Closed-form bounds for a benzenoid C₃₄H₂₀ hydrocarbon of eight rings in the Hubbard model

The molecule is C₃₄H₂₀, with the SMILES c1ccc2cc3c(ccc4cc5ccc6cc7ccc8ccccc8c7cc6c5cc43)cc2c1. Its 34 carbons, numbered in that order, have one π orbital each, and the 41 bonds are 1–2–…–31, 32–33–34, 1–34, 4–33, 6–31, 7–32, 10–31, 12–29, 15–28, 17–26 and 20–25. The Hamiltonian is H = −t Σ hᵢⱼ + U Σ nᵢ↑nᵢ↓, where hᵢⱼ = Σσ (c†ᵢσ cⱼσ + h.c.) hops along a bond. Here t = 1 and U = 6, so energies are in units of t.

We bracket E₀, the lowest energy of this finite lattice model with 34 π electrons, from the bond graph and its spectrum. Working figures are rounded, while bounds come from interval arithmetic.

Bounds are rounded outwards (lower ones down, upper ones up), and working figures to the nearest. Gaps and percentages come from the printed bounds.

The graph is bipartite, with the 17 atoms 1, 3, 5, 7, 9, 11, 13, 15, 17, 19, 21, 23, 25, 27, 29, 31 and 33 on one sublattice and 17 on the other, so by Lieb's theorem the ground state has spin 0. Its adjacency matrix A has no zero eigenvalues, and the eigenvalues are ±x, where y = x² solves y¹⁷ − 41y¹⁶ + 758y¹⁵ − … − 1681 = 0. So x = 2.56242, 2.45545, 2.29016, 2.08523, 1.84340, 1.60560, 1.54226, 1.45337, 1.36453, 1.28616, 1.14605, 1.06738, 1, 0.78435, 0.57707, 0.49462 and 0.42794. Dropping the repulsion gives E₀ ≥ −2Σx ≥ −47.972.

At half filling the repulsion equals 3Σ(nᵢ − 1)². Give each atom all of its repulsion and half of each hop. Its d neighbours act as one orbital with hopping √d/2, so that star's lowest energy is 1.5 − √(2.25 + d). With 20 of degree 2 and 14 of degree 3, E₀ ≥ −20×0.5616 − 14×0.7913 = −22.3102.

Langer and Mattis's bound splits H − 51 by spin, into two copies of Tσ + 1.5Σsᵢ(nᵢσ − ½), where Tσ is one spin's hopping and sᵢ = 2nᵢ,−σ − 1 = ±1 is conserved. With s the diagonal matrix of those signs, each is at least −½tr√(A² + 2.25 − 1.5(As + sA)). Changing sign on one sublattice reverses only the last term, so by concavity it can be dropped:
E₀ ≥ 51 − tr√(A² + 2.25) ≈ 51 − 2(2.9692 + 2.8774 + 2.7377 + 2.5687 + 2.3766 + 2.1973 + 2.1514 + 2.0886 + 2.0278 + 1.9759 + 1.8877 + 1.8410 + 1.8028 + 1.6927 + 1.6072 + 1.5794 + 1.5599) = −20.8826, and the certified bound is E₀ ≥ −20.883.

For upper bounds, let the two spins fill the negative levels of −A with opposite staggered potentials ±Δ. At Δ = 2.6, with ω = √(x² + Δ²), each eigenvalue ±x contributes −x²/ω to the hopping energy and Δ/ω to the total staggered moment.

x | eigenvalues | ω | x²/ω | Δ/ω
2.56242 | 2 | 3.65048 | 1.79867 | 0.71224
2.45545 | 2 | 3.57620 | 1.68593 | 0.72703
2.29016 | 2 | 3.46480 | 1.51375 | 0.75040
2.08523 | 2 | 3.33289 | 1.30463 | 0.78010
1.84340 | 2 | 3.18718 | 1.06619 | 0.81577
1.60560 | 2 | 3.05581 | 0.84362 | 0.85084
1.54226 | 2 | 3.02301 | 0.78682 | 0.86007
1.45337 | 2 | 2.97864 | 0.70914 | 0.87288
1.36453 | 2 | 2.93631 | 0.63411 | 0.88547
1.28616 | 2 | 2.90073 | 0.57027 | 0.89633
1.14605 | 2 | 2.84138 | 0.46225 | 0.91505
1.06738 | 2 | 2.81057 | 0.40536 | 0.92508
1.00000 | 2 | 2.78568 | 0.35898 | 0.93334
0.78435 | 2 | 2.71573 | 0.22653 | 0.95739
0.57707 | 2 | 2.66327 | 0.12504 | 0.97624
0.49462 | 2 | 2.64663 | 0.09244 | 0.98238
0.42794 | 2 | 2.63498 | 0.06950 | 0.98672

The hopping energy is −25.30646, and the moment per atom is m = 0.872196. Each atom's double occupancy is (1 − mᵢ²)/4, and uneven moments only lower the total, so this spin-density wave's repulsion is at most 51(1 − m²) ≈ 12.20298, and E₀ ≤ −13.103. A self-consistent unrestricted determinant reaches −13.130, with |n↑ − n↓| = 0.89 (1, 2, 3, 5, 8, 9, 11, 13, 14, 16, 18, 19, 21, 22, 23, 24, 27, 30, 32, 34) and 0.84 (4, 6, 7, 10, 12, 15, 17, 20, 25, 26, 28, 29, 31, 33) on the atoms in brackets.

A product of singlets puts the six-electron ground state on the hexagons {1, 2, 3, 4, 33, 34}, {10, 11, 12, 29, 30, 31}, {15, 16, 17, 26, 27, 28} and {20, 21, 22, 23, 24, 25} (at most −2.6485 each) and the two-electron one on 5–6, 7–32, 8–9, 13–14 and 18–19 (3 − √13 = −0.6056 each). The other 12 bonds average to zero, so E₀ ≤ −13.621.

With the product of singlets, −20.883 ≤ E₀ ≤ −13.621, a gap of 53% of that state's binding energy from separate atoms. Redoing the closed-form constructions at other U, with Δ retuned (to 0, the free determinant, for U ≤ 2), gives:

U | E₀ ≥ | ≤ spin-density wave | ≤ product of singlets | gap to the best of these
0.5 | −43.969 | −43.721 | −37.928 | 0.57%
1 | −40.437 | −39.471 | −34.212 | 2.4%
2 | −34.581 | −30.971 | −27.817 | 12%
4 | −26.305 | −18.761 | −18.816 | 40%
8 | −17.145 | −10.003 | −10.553 | 62%
16 | −9.689 | −5.092 | −5.472 | 77%